Quantum bond vibrations in the anion of [3]radialene, C₆H₆⁻

In a Su–Schrieffer–Heeger model without Coulomb terms, 7 π electrons in all, each of spin ½, move on 6 carbon atoms, bonded along 1–2–3–4, 2–5–6, 3–5. The one-electron matrix h has −t on each of the 6 bonds, and each t is the coordinate of its own untruncated oscillator, with the potential (t − 1)²/κ and the quantum ω. In units of an unstrained bond's hopping, κ = 1 and ω = 0.1. Enclose the ground energy E, counted from the free oscillators' zero-point energy.

Bounds are rounded outwards (lower ones down, upper ones up), and both terms of a bond's energy are rounded so as to lower it. The tables' gaps come from the printed numbers.

At t = 1, det(x + h) = (x² − 2x − 1)(x² + x − 1)². The occupied Hückel levels are −2.414, −0.618, −0.618, 0.414, the last singly, which give −6.886. A Lewis structure that doubles 1–2, 3–4, at t = 2, gives E ≤ −2·3 = −6.

At any geometry the electrons' energy is at least −tr|X| + μ, with X = h − μ, and tr|X| ≤ tr(A + XA⁻¹X)/2 for every matrix A > 0. That is quadratic in the t's, so H lies above a set of softened harmonic oscillators. For μ = 0 and a diagonal A, each atom adds −A/2. A bond gains −ct², with c the mean of 1/A on its two atoms, and its ground energy is −c/(1 − κc) + (ω/2)(√(1 − κc) − 1).
A = 2.4, as in McClelland's bound, gives E ≥ −6·1.2 − 6(0.7143 + 0.0119) = −11.5572. Better, take A = 1.8 on the three atoms with one bond and 2.9 on the three atoms with three bonds:
three bonds of type 1–3: c = 235/522, 1 − κc = 287/522, energy −0.8189 − 0.013
three bonds of type 3–3: c = 10/29, 1 − κc = 19/29, energy −0.5264 − 0.0096
So E ≥ −(3·1.8 + 3·2.9)/2 − 3·0.8319 − 3·0.536 = −11.1537.

From above, relaxing the bonds to t = 1 + κp, with p the bond order, moves the levels to −3.63, −1.19, −1.19, 0.84, at an elastic cost of 2.152. From the unrounded levels, that determinant gives E ≤ −9.012, and mixing in states with one phonon and one electron–hole pair gives E ≤ −9.039 (10 ms). The tables give upper minus lower bound relative to the upper bound's gain over Hückel, here 2.153. The choice A = |X|, with μ at the Fermi level, makes the inequality exact at one geometry, but here μ lies on the half-filled level, so |X| is singular. The first two rows are worked above, and the last bound is a separate certificate with a full matrix A.
A | E ≥ | gap
a number | −11.5572 | 117%
by number of bonds | −11.1537 | 98%
optimized (30 ms) | −9.367 | 15%

The optimized A leaves frequencies of 0.12, 0.38, 0.38, 0.71, 0.71, 0.77 times ω. Against the determinant it loses 0.355, 59% of that in the potential's minimum and 41% in zero-point energy, while the phonon admixture gains 0.027. Uncertified:
bonds | relaxed t | mean t in the lower bound
1–2, 3–4, 5–6 | 1.75 | 1.74
2–3, 2–5, 3–5 | 1.39 | 1.38

one change | range of relaxed t | E ≥, optimized A | E ≤ | gap
ω = 0.03 | as above | −9.262 | −9.021 | 11%
ω = 0.3 | as above | −9.635 | −9.087 | 25%
ω = 0.5 | as above | −9.868 | −9.128 | 33%
ω = 1 | as above | −10.376 | −9.211 | 50%
κ = 0.1 | 1.04 to 1.07 | −7.167 | −7.100 | 31%
κ = 0.2 | 1.08 to 1.14 | −7.416 | −7.314 | 24%
κ = 0.3 | 1.13 to 1.22 | −7.661 | −7.528 | 21%
κ = 1.2 | 1.47 to 1.91 | −9.862 | −9.474 | 15%
κ = 1.5 | 1.57 to 2.14 | −10.612 | −10.127 | 15%